Low levels of the Cornell potential for charmonium, bounded by tangent power laws

In the continuum in three dimensions, H = −0.625∇² + V(r), in GeV and GeV⁻¹, for two quarks of mass 1.6, with V(r) = −0.6/r + 0.2r. A level (n,ℓ) has n radial nodes and angular momentum ℓ. Bound (0,0), (0,1), (1,0), (0,3), (2,0), (1,2), (2,1), (1,3) and (3,0), with errors relative to each level's kinetic energy.

Bounds are rounded outwards (lower ones down, upper ones up). Errors and gaps come from the printed numbers.

Here V′ = 0.6/r² + 0.2 is positive, and V″ = −1.2/r³. If V is a convex function of h(r), each tangent c + a h lies below V and bounds every level from below, by min–max. Concavity gives upper bounds. Any contact radius t is valid. The tables round the best t, and give the tangent's a and c, the level in the potential a h, and the bound that results. Errors are measured from the middle of the node count's intervals, in the last table.

For h = −1/r, rV″ + 2V′ = 0.4 is positive, so V is convex in h. Then a = 0.6 + 0.2t² and c = 0.4t. The Coulomb levels give E ≥ c − 0.4a²/N², with N = n + ℓ + 1. This is best where t³V′ = 0.6t + 0.2t³ equals 1.25N².
level | N | t | a | c | level of a h | lower | error
(0,0) | 1 | 1.32 | 0.94848 | 0.5280 | −0.3598 | 0.168 | 26%
(0,1) | 2 | 2.6 | 1.952 | 1.04000 | −0.38103 | 0.658 | 24%
(1,0) | 2 | 2.6 | 1.952 | 1.04000 | −0.38103 | 0.658 | 57%
(0,3) | 4 | 4.4 | 4.472 | 1.7600 | −0.5000 | 1.260 | 15%
(2,0) | 3 | 3.6 | 3.192 | 1.4400 | −0.4528 | 0.987 | 70%
(1,2) | 4 | 4.4 | 4.472 | 1.7600 | −0.5000 | 1.260 | 41%
(2,1) | 4 | 4.4 | 4.472 | 1.7600 | −0.5000 | 1.260 | 62%
(1,3) | 5 | 5.2 | 6.008 | 2.0800 | −0.5775 | 1.502 | 35%
(3,0) | 4 | 4.4 | 4.472 | 1.7600 | −0.5000 | 1.260 | 76%

For h = r², rV″ − V′ = −1.8/r² − 0.2 is negative, so V is concave in h. Then a = 0.3/t³ + 0.1/t and c = 0.1t − 0.9/t. The oscillator gives E ≤ c + M√(0.625a), with M = 4n + 2ℓ + 3. This is best where t³V′ = 0.6t + 0.2t³ equals 0.3125M².
level | M | t | a | c | level of a h | upper | error
(0,0) | 3 | 2 | 0.08750 | −0.2500 | 0.7016 | 0.452 | 42%
(0,1) | 5 | 3.1 | 0.04233 | 0.0197 | 0.8133 | 0.833 | 18%
(1,0) | 7 | 4 | 0.02969 | 0.1750 | 0.9535 | 1.129 | 38%
(0,3) | 9 | 4.8 | 0.023546 | 0.2925 | 1.0918 | 1.385 | 7.8%
(2,0) | 11 | 5.6 | 0.019565 | 0.3993 | 1.2164 | 1.616 | 33%
(1,2) | 11 | 5.6 | 0.019565 | 0.3993 | 1.2164 | 1.616 | 18%
(2,1) | 13 | 6.3 | 0.017073 | 0.48714 | 1.34288 | 1.831 | 25%
(1,3) | 13 | 6.3 | 0.017073 | 0.48714 | 1.34288 | 1.831 | 15%
(3,0) | 15 | 6.9 | 0.015406 | 0.5596 | 1.4719 | 2.032 | 30%

For h = r, V″ = −1.2/r³ is negative, so V is concave in h. Then a = 0.6/t² + 0.2 and c = −1.2/t. By scaling, E ≤ c + 0.625ε(1.6a)^(2/3), where ε is a node-count bound for −∇² + r.
level | ε | t | a | c | level of a h | upper | error
(0,0) | 2.3382 | 1.85 | 0.37531 | −0.6486 | 1.0402 | 0.392 | 28%
(0,1) | 3.3613 | 3 | 0.26667 | −0.4000 | 1.1906 | 0.791 | 7.8%
(1,0) | 4.088 | 3.7 | 0.243828 | −0.3243 | 1.3641 | 1.040 | 20%
(0,3) | 5.051 | 4.7 | 0.227162 | −0.25532 | 1.60778 | 1.3525 | 1.8%
(2,0) | 5.5206 | 5.2 | 0.22219 | −0.2308 | 1.7315 | 1.501 | 15%
(1,2) | 5.6298 | 5.3 | 0.22136 | −0.2264 | 1.7614 | 1.535 | 4.7%
(2,1) | 6.2077 | 5.9 | 0.21724 | −0.2034 | 1.9180 | 1.715 | 7.4%
(1,3) | 6.3322 | 6 | 0.216667 | −0.20000 | 1.95303 | 1.754 | 3.1%
(3,0) | 6.7868 | 6.5 | 0.21420 | −0.1846 | 2.0773 | 1.893 | 11%

A validated node count gives the true levels. They are shown with the gap between the best bounds above, the uncertified kinetic energy and mean radius, and the local power 1 + rV″/V′ there:
level | E between | envelope gap | ⟨T⟩ | ⟨r⟩ | power
(0,0) | 0.2773 and 0.2774 | 54% | 0.413 | 1.73 | −0.001
(0,1) | 0.7588 and 0.7589 | 32% | 0.412 | 2.93 | 0.48
(1,0) | 0.9388 and 0.9389 | 77% | 0.495 | 3.59 | 0.62
(0,3) | 1.34292 and 1.34293 | 17% | 0.539 | 4.71 | 0.76
(2,0) | 1.4117 and 1.4118 | 84% | 0.611 | 5.06 | 0.79
(1,2) | 1.5069 and 1.5070 | 46% | 0.598 | 5.26 | 0.80
(2,1) | 1.6661 and 1.6662 | 69% | 0.657 | 5.81 | 0.84
(1,3) | 1.7338 and 1.7339 | 38% | 0.658 | 5.98 | 0.85
(3,0) | 1.8121 and 1.8122 | 88% | 0.722 | 6.34 | 0.86

Of the eight steps between these levels in order of energy, the envelopes prove (0,0) < (0,1) and (1,0) < (0,3). Convexity in −1/r itself (Baumgartner–Grosse–Martin) puts (1,0) above (0,1), (1,2) above (0,3), (2,1) above (1,2) and (3,0) above (2,1), in fact by 0.18, 0.16, 0.16 and 0.15. Concavity in r² puts (2,0) below (1,2) and (2,1) below (1,3), in fact by 0.095 and 0.068.